Three-index conditions on a few orbitals: cyanamide (H₂NCN), (6e, 6o)

The model geometry is Cs, with these bond lengths in Å: C–N1 1.33; C–N2 1.16; N1–H1, N1–H2 1.01. Angles: N1–C–N2 180°, H1–N1–C 118°, H1–N1–H2 116°. H is the Coulomb Hamiltonian of 6 electrons in the 6 natural orbitals of a ¹A′ CASSCF/cc-pVDZ solution, with 8 inner orbitals (7 a′, 1 a″) kept full. This finite model is defined by its integrals in double precision, and its lower bounds say nothing about the continuum.

Orbitals (Cs labels; main atomic weights):
1 (a′): σ(C–N2); N2 2p 57%, C 2p 20%
2 (a′): π(C–N2); N2 2p 59%, C 2p 38%
3 (a″): π(C–N2); N2 2p 52%, C 2p 47%
4 (a″): π*(C–N2); C 2p 50%, N2 2p 48%
5 (a′): π*(C–N2); C 2p 52%, N2 2p 39%
6 (a′): σ*(C–N2); C 2s 42%, N2 2p 25%

The determinant Φ with occupations |222000⟩ lies at −147.9208 hartree. E is H's lowest singlet eigenvalue, in millihartree (mEh) from there, and −E will be called the correlation energy. On which orbitals must T1 and T2′ be imposed to mend the DQG lower bound?

Energy bounds are rounded outwards (lower ones down, upper ones up). The gaps and percentages that follow come from the printed numbers.

⟨H⟩ is linear in the one- and two-electron density matrices (the moments), so its minimum under conditions that every state obeys is a lower bound, here certified in interval arithmetic. The minimizing moments are called the optimum. With annihilators a, occupations n = a†a and their total N, ⟨B†B⟩ ≥ 0 for any linear combination B of monomials aa (D), a†a† (Q) or a†a (G). For aaa (T1) or a†aa (T2), the three-electron terms cancel in ⟨B†B + BB†⟩ ≥ 0. T2′ is ⟨B†B + CC†⟩ ≥ 0, where C is of type a†aa and B adds single annihilators to it. The moments are spin-invariant, and obey the sum rules ⟨X(N − 6)⟩ = ⟨XS_z⟩ = 0 for X = 1 or a†a.

Full CI (95 ¹A′ functions) gives a state Ψ with the leading weights |222000⟩ 0.937, |211110⟩ 0.017, |220200⟩ 0.015, |202020⟩ 0.012, |121101⟩ 0.0066, |112011⟩ 0.0063 and occupations 1.980, 1.948, 1.942, 0.058, 0.052, 0.020. Ψ proves E ≤ −119.686 and is numerically exact, so a lower bound's gap to that is its own slack. DQG gives E ≥ −123.90 in 0.08 s, a gap of 4.214 mEh, or 3.5% of the correlation energy.

Restricted to k orbitals, T1 and T2′ are matrices with one row for each operator, or k(2k² − k + 1) spin-adapted rows. The DQG optimum, with (uncertified) occupations 1.978, 1.944, 1.937, 0.063, 0.056, 0.022, violates them by over 10⁻⁵ on 3 of the 15 pairs, 12 of the 20 triples and 15 of the 15 quadruples of orbitals. An eigenvalue is the least value of a condition's mean square over B with coefficients of norm 1. Each line below adds the conditions on one of the most violated sets to DQG, or on all sets of a size at once, as separate matrices.
orbitals | rows | lowest eigenvalue | E ≥ | DQG gap closed
{3,4} | 14 | −0.00058 | −123.90 | 0%
{2,5} | 14 | −0.00043 | −123.90 | 0%
{3,4,6} | 48 | −0.0012 | −123.85 | 1.2%
{2,5,6} | 48 | −0.0011 | −123.86 | 0.9%
{1,2,5} | 48 | −0.0011 | −123.86 | 0.9%
{1,2,5,6} | 116 | −0.0022 | −123.49 | 9.7%
{1,3,4,6} | 116 | −0.0017 | −123.59 | 7.4%
{1,3,5,6} | 116 | −0.0014 | −123.70 | 4.7%
{1,2,3,6} | 116 | −0.0014 | −123.69 | 5.0%
all pairs | 210 | – | −123.89 | 0.2%
all triples | 960 | – | −123.75 | 3.6%
all quadruples | 1740 | – | −123.05 | 20%

Now grow the best of those quadruples, 1 [σ(C–N2)], 2 [π(C–N2)], 5 [π*(C–N2)] and 6 [σ*(C–N2)], by adding each time the orbital that exposes the lowest eigenvalue. The DQG optimum violates T1 on the set. Take B₁ = a₆↑a₂↓a₂↑ and B₂ = a₆↑a₁↓a₁↑ (braces are anticommutators).
rounded mean of | Ψ | DQG
{B₁†, B₁} = n₂↑n₂↓n₆↑ + (1−n₂↑)(1−n₂↓)(1−n₆↑) = 1 − n₂↑ − n₂↓ − n₆↑ + n₂↑n₂↓ + n₂↑n₆↑ + n₂↓n₆↑ | 0.0193 | 0.0202
{B₂†, B₂} = n₁↑n₁↓n₆↑ + (1−n₁↑)(1−n₁↓)(1−n₆↑) | 0.0008 | −0.0002
{B₁†, B₂} = [n₆↑ + (1−n₆↑)]a†₂↑a†₂↓a₁↓a₁↑ = a†₂↑a†₂↓a₁↓a₁↑ | 0.0024 | 0.0041
The last column's −0.0002 for B₂ is already impossible, and the cross term makes it worse. For B = B₁ − 3B₂, ⟨B†B + BB†⟩ = 0.0202 − 9×0.0002 − 6×0.0041 = −0.0062, against 0.0121 in Ψ.
The DQG optimum violates T2′ on the set. Take B₁ = a†₆↓a₆↑a₂↑ and B₂ = a†₅↓a₆↑a₁↑.
rounded mean of | Ψ | DQG
{B₁†, B₁} = n₂↑n₆↑(1−n₆↓) + (1−n₂↑)(1−n₆↑)n₆↓ = n₆↓ + n₂↑n₆↑ − n₂↑n₆↓ − n₆↑n₆↓ | 0.00805 | 0.00833
{B₂†, B₂} = n₁↑(1−n₅↓)n₆↑ + (1−n₁↑)n₅↓(1−n₆↑) | 0.00116 | 0.00057
{B₁†, B₂} = −[n₆↑ + (1−n₆↑)]a†₂↑a†₅↓a₆↓a₁↑ = −a†₂↑a†₅↓a₆↓a₁↑ | −0.00135 | −0.00269
In the last column the cross term's size exceeds the Cauchy–Schwarz limit √(0.00833×0.00057) = 0.00218. For B = B₁ + 3B₂, ⟨B†B + BB†⟩ = 0.00833 + 9×0.00057 − 6×0.00269 = −0.00268, against 0.01039 in Ψ. With 116 rows on {1,2,5,6} (0.2 s), E ≥ −123.49: 9.7% of the DQG gap is closed.

Adding orbital 3 or 4 would expose an eigenvalue of −0.0012 or −0.0011, so 3 [π(C–N2)] is next. The previous optimum violates T1 on the enlarged set. Take B₁ = a₃↓a₃↑a₁↑ and B₂ = a₆↓a₆↑a₁↑.
rounded mean of | Ψ | optimum
{B₁†, B₁} = n₁↑n₃↑n₃↓ + (1−n₁↑)(1−n₃↑)(1−n₃↓) = 1 − n₁↑ − n₃↑ − n₃↓ + n₁↑n₃↑ + n₁↑n₃↓ + n₃↑n₃↓ | 0.95352 | 0.95050
{B₂†, B₂} = n₁↑n₆↑n₆↓ + (1−n₁↑)(1−n₆↑)(1−n₆↓) | 0.00082 | 0.00044
{B₁†, B₂} = [n₁↑ + (1−n₁↑)]a†₃↑a†₃↓a₆↓a₆↑ = a†₃↑a†₃↓a₆↓a₆↑ | −0.01608 | −0.02495
In the last column the cross term's size exceeds the Cauchy–Schwarz limit √(0.95050×0.00044) = 0.02045. For B = B₁ + 28B₂, ⟨B†B + BB†⟩ = 0.95050 + 784×0.00044 − 56×0.02495 = −0.10174, against 0.69592 in Ψ.
The previous optimum violates T2′ on the enlarged set. Take B₁ = a†₆↓a₃↑a₁↑, B₂ = a†₃↓a₆↑a₁↑ and B₃ = a†₃↓a₅↑a₂↑, with {B₁†, B₃} = 0.
rounded mean of | Ψ | optimum
{B₁†, B₁} = n₁↑n₃↑(1−n₆↓) + (1−n₁↑)(1−n₃↑)n₆↓ = n₆↓ + n₁↑n₃↑ − n₁↑n₆↓ − n₃↑n₆↓ | 0.95890 | 0.95677
{B₂†, B₂} = n₁↑(1−n₃↓)n₆↑ + (1−n₁↑)n₃↓(1−n₆↑) | 0.00101 | 0.00086
{B₃†, B₃} = n₂↑(1−n₃↓)n₅↑ + (1−n₂↑)n₃↓(1−n₅↑) | 0.00111 | 0.00056
{B₁†, B₂} = −[n₁↑ + (1−n₁↑)]a†₃↑a†₃↓a₆↓a₆↑ = −a†₃↑a†₃↓a₆↓a₆↑ | 0.01608 | 0.02495
{B₂†, B₃} = [(1−n₃↓) + n₃↓]a†₁↑a†₆↑a₅↑a₂↑ = a†₁↑a†₆↑a₅↑a₂↑ | 0.00060 | 0.00070
For B = B₁ − 25B₂ + 20B₃, the last column gives ⟨B†B + BB†⟩ = 0.95677 + 625×0.00086 + 400×0.00056 − 50×0.02495 − 1000×0.00070 = −0.22923, against 0.63015 in Ψ. With 230 rows on {1,2,3,5,6} (0.2 s), E ≥ −123.09: 19% of the DQG gap is closed.

Orbital 4 [π*(C–N2)] comes last. The previous optimum violates T1 on the enlarged set. Take B₁ = a₅↓a₄↑a₂↑, B₂ = a₆↓a₄↑a₁↑ and B₃ = a₄↓a₄↑a₃↑.
rounded mean of | Ψ | optimum
{B₁†, B₁} = n₂↑n₄↑n₅↓ + (1−n₂↑)(1−n₄↑)(1−n₅↓) = 1 − n₂↑ − n₄↑ − n₅↓ + n₂↑n₄↑ + n₂↑n₅↓ + n₄↑n₅↓ | 0.0144 | 0.0150
{B₂†, B₂} = n₁↑n₄↑n₆↓ + (1−n₁↑)(1−n₄↑)(1−n₆↓) | 0.0078 | 0.0085
{B₃†, B₃} = n₃↑n₄↑n₄↓ + (1−n₃↑)(1−n₄↑)(1−n₄↓) | 0.0008 | 0.0004
{B₁†, B₂} = [n₄↑ + (1−n₄↑)]a†₂↑a†₅↓a₆↓a₁↑ = a†₂↑a†₅↓a₆↓a₁↑ | 0.0013 | 0.0017
{B₁†, B₃} = [n₄↑ + (1−n₄↑)]a†₂↑a†₅↓a₄↓a₃↑ = a†₂↑a†₅↓a₄↓a₃↑ | −0.0022 | −0.0030
{B₂†, B₃} = [n₄↑ + (1−n₄↑)]a†₁↑a†₆↓a₄↓a₃↑ = a†₁↑a†₆↓a₄↓a₃↑ | 0.0014 | 0.0021
For B = B₁ − B₂ + 3B₃, the last column gives ⟨B†B + BB†⟩ = 0.0150 + 0.0085 + 9×0.0004 − 2×0.0017 − 6×0.0030 − 6×0.0021 = −0.0069, against 0.0052 in Ψ.
The previous optimum violates T2′ on the enlarged set. Take B₁ = a†₃↓a₃↑a₂↑, B₂ = a†₅↓a₆↑a₁↑ and B₃ = a†₅↓a₄↑a₃↑, with {B₁†, B₂} = 0.
rounded mean of | Ψ | optimum
{B₁†, B₁} = n₂↑n₃↑(1−n₃↓) + (1−n₂↑)(1−n₃↑)n₃↓ = n₃↓ + n₂↑n₃↑ − n₂↑n₃↓ − n₃↑n₃↓ | 0.0081 | 0.0083
{B₂†, B₂} = n₁↑(1−n₅↓)n₆↑ + (1−n₁↑)n₅↓(1−n₆↑) | 0.0012 | 0.0011
{B₃†, B₃} = n₃↑n₄↑(1−n₅↓) + (1−n₃↑)(1−n₄↑)n₅↓ | 0.0010 | 0.0007
{B₁†, B₃} = −[n₃↑ + (1−n₃↑)]a†₂↑a†₅↓a₄↑a₃↓ = −a†₂↑a†₅↓a₄↑a₃↓ | −0.0014 | −0.0026
{B₂†, B₃} = [(1−n₅↓) + n₅↓]a†₁↑a†₆↑a₄↑a₃↑ = a†₁↑a†₆↑a₄↑a₃↑ | 0.0006 | 0.0009
For B = B₁ − 2B₂ + 3B₃, the last column gives ⟨B†B + BB†⟩ = 0.0083 + 4×0.0011 + 9×0.0007 − 6×0.0026 − 12×0.0009 = −0.0074, against 0.0063 in Ψ. With 402 rows on {1,2,3,4,5,6} (0.5 s), E ≥ −120.377: 84% of the DQG gap is closed, and 0.691 mEh (0.58% of the correlation energy) is left.

Leaving one orbital out loses part of the full gain, from DQG to T1 and T2′ on all orbitals:
orbital | occupation in Ψ | E ≥ | share of the full gain lost
1 [σ(C–N2)] | 1.980 | −123.61 | 92%
2 [π(C–N2)] | 1.948 | −123.15 | 79%
3 [π(C–N2)] | 1.942 | −123.09 | 77%
4 [π*(C–N2)] | 0.058 | −123.09 | 77%
5 [π*(C–N2)] | 0.052 | −123.17 | 79%
6 [σ*(C–N2)] | 0.020 | −123.67 | 93%